An electron and a repulsive charge in a spherical cavity with a Robin wall: local-energy bounds

In effective atomic units, H = −½∇² + 1/r acts in the 3D continuum region r < 3, with ∂ψ/∂r = −½ψ at r = 3. Bound E, the lowest level with ℓ = 0, from both sides. Levels are counted within that sector.

Bounds, including intermediate ones, are rounded outwards (lower ones down, upper ones up). Gaps and shortfalls come from the printed numbers.

Since 1/r ≥ 1/3, and the lowest level without it is at least 0.1873, E ≥ 0.5206.

Put r = 3x and write the radial function as f(x). On 0 < x < 1,
  Hf = [−x f″ − 2f′ + 6f]/(18x).
The boundary condition is f′(1) = −(3/2)f(1). If f > 0 inside, E lies between the extremes of the local energy e = Hf/f (Barta). For e to stay finite, f needs f′(0) = 3f(0) (the cusp).

For f = a₀ + a₁x + a₂x² that means 3a₀ − a₁ = 0 and 3a₀ + 5a₁ + 7a₂ = 0, so f = 7 + 21x − 18x². Then e = (13 − 6x)/(7 + 21x − 18x²), which is least near x = 0.83 and greatest at x = 0, so 0.66 ≤ E ≤ 13/7.

Degree 3 allows:
  f = 1 + 3x − 2x³,
  f′ = 3 − 6x²,
  f″ = −12x,
  18x·Hf = 18x + 24x² − 12x³,
  e = (3 + 4x − 2x²)/(3 + 9x − 6x³).
Expand both polynomials in x^j(1 − x)^(3 − j):
j | numerator | denominator | ratio
0 | 3 | 3 | 1.000
1 | 13 | 18 | 0.722
2 | 15 | 27 | 0.556
3 | 5 | 6 | 0.833
The denominators are positive, so f has no other zero and e is a weighted mean of the ratios. Rows 2 and 0, rounded outwards, prove 0.555 ≤ E ≤ 1.000. Subdivision sharpens that to 0.658 ≤ E ≤ 1.000, with e least near x = 0.61.

Degree 7 does better:
  f = 47 + 141x + 41x² − 128x³ − 67x⁴ + 44x⁵ + 27x⁶ − 13x⁷,
  f′ = 141 + 82x − 384x² − 268x³ + 220x⁴ + 162x⁵ − 91x⁶,
  f″ = 82 − 768x − 804x² + 880x³ + 810x⁴ − 546x⁵,
  18x·Hf = 600x + 1782x² + 572x³ − 1722x⁴ − 870x⁵ + 890x⁶ − 78x⁷,
  e = (300 + 891x + 286x² − 861x³ − 435x⁴ + 445x⁵ − 39x⁶)/(423 + 1269x + 369x² − 1152x³ − 603x⁴ + 396x⁵ + 243x⁶ − 117x⁷).
Expand both polynomials in x^j(1 − x)^(7 − j):
j | numerator | denominator | ratio
0 | 300 | 423 | 0.70922
1 | 2991 | 4230 | 0.70709
2 | 11932 | 16866 | 0.70746
3 | 24434 | 34533 | 0.70756
4 | 27301 | 38664 | 0.70611
5 | 16499 | 23283 | 0.70863
6 | 4978 | 7038 | 0.70730
7 | 587 | 828 | 0.70894
Rows 4 and 0, rounded outwards, prove 0.70610 ≤ E ≤ 0.70922. Subdivision sharpens that to 0.70726 ≤ E ≤ 0.70922, with e least near x = 0.44.

The next level in the sector is Δ ≈ 1.45 higher. Polynomials fitted to flatten e about a numerical solution's energy, checked exactly, give:
degree | lower | upper | gap/Δ | seconds
4 | 0.670 | 0.750 | 0.055 | 0.005
6 | 0.7069 | 0.7088 | 0.0013 | 0.01
8 | 0.707823 | 0.707852 | 2.0e-5 | 0.02
10 | 0.70783745 | 0.70783772 | 1.9e-7 | 0.02

At E ≈ 0.70784 the eigenfunction's series begins 1 + 3x + 0.876x² − 2.75x³ − 1.38x⁴ + 0.890x⁵, and f/47 begins 1 + 3x + 0.872x² − 2.72x³ − 1.43x⁴ + 0.936x⁵. The printed f of degree 7 has ⟨r⟩ ≈ 2.242, against 2.242 for the eigenfunction (both uncertified). Its bounds are 0.0014 Δ apart, while its mean energy is only 6.6e-8 Δ above E (from unrounded values). The comparison bound falls short of the best upper bound by 0.13 Δ (potential's minimum).

Local-energy bounds on the lowest level at four values of ℓ:
ℓ | lower | upper
0 | 0.7078 | 0.7079
1 | 0.9464 | 0.9465
2 | 1.3476 | 1.3477
3 | 1.8875 | 1.8876
So E lies below every level of ℓ = 1, 2 and 3.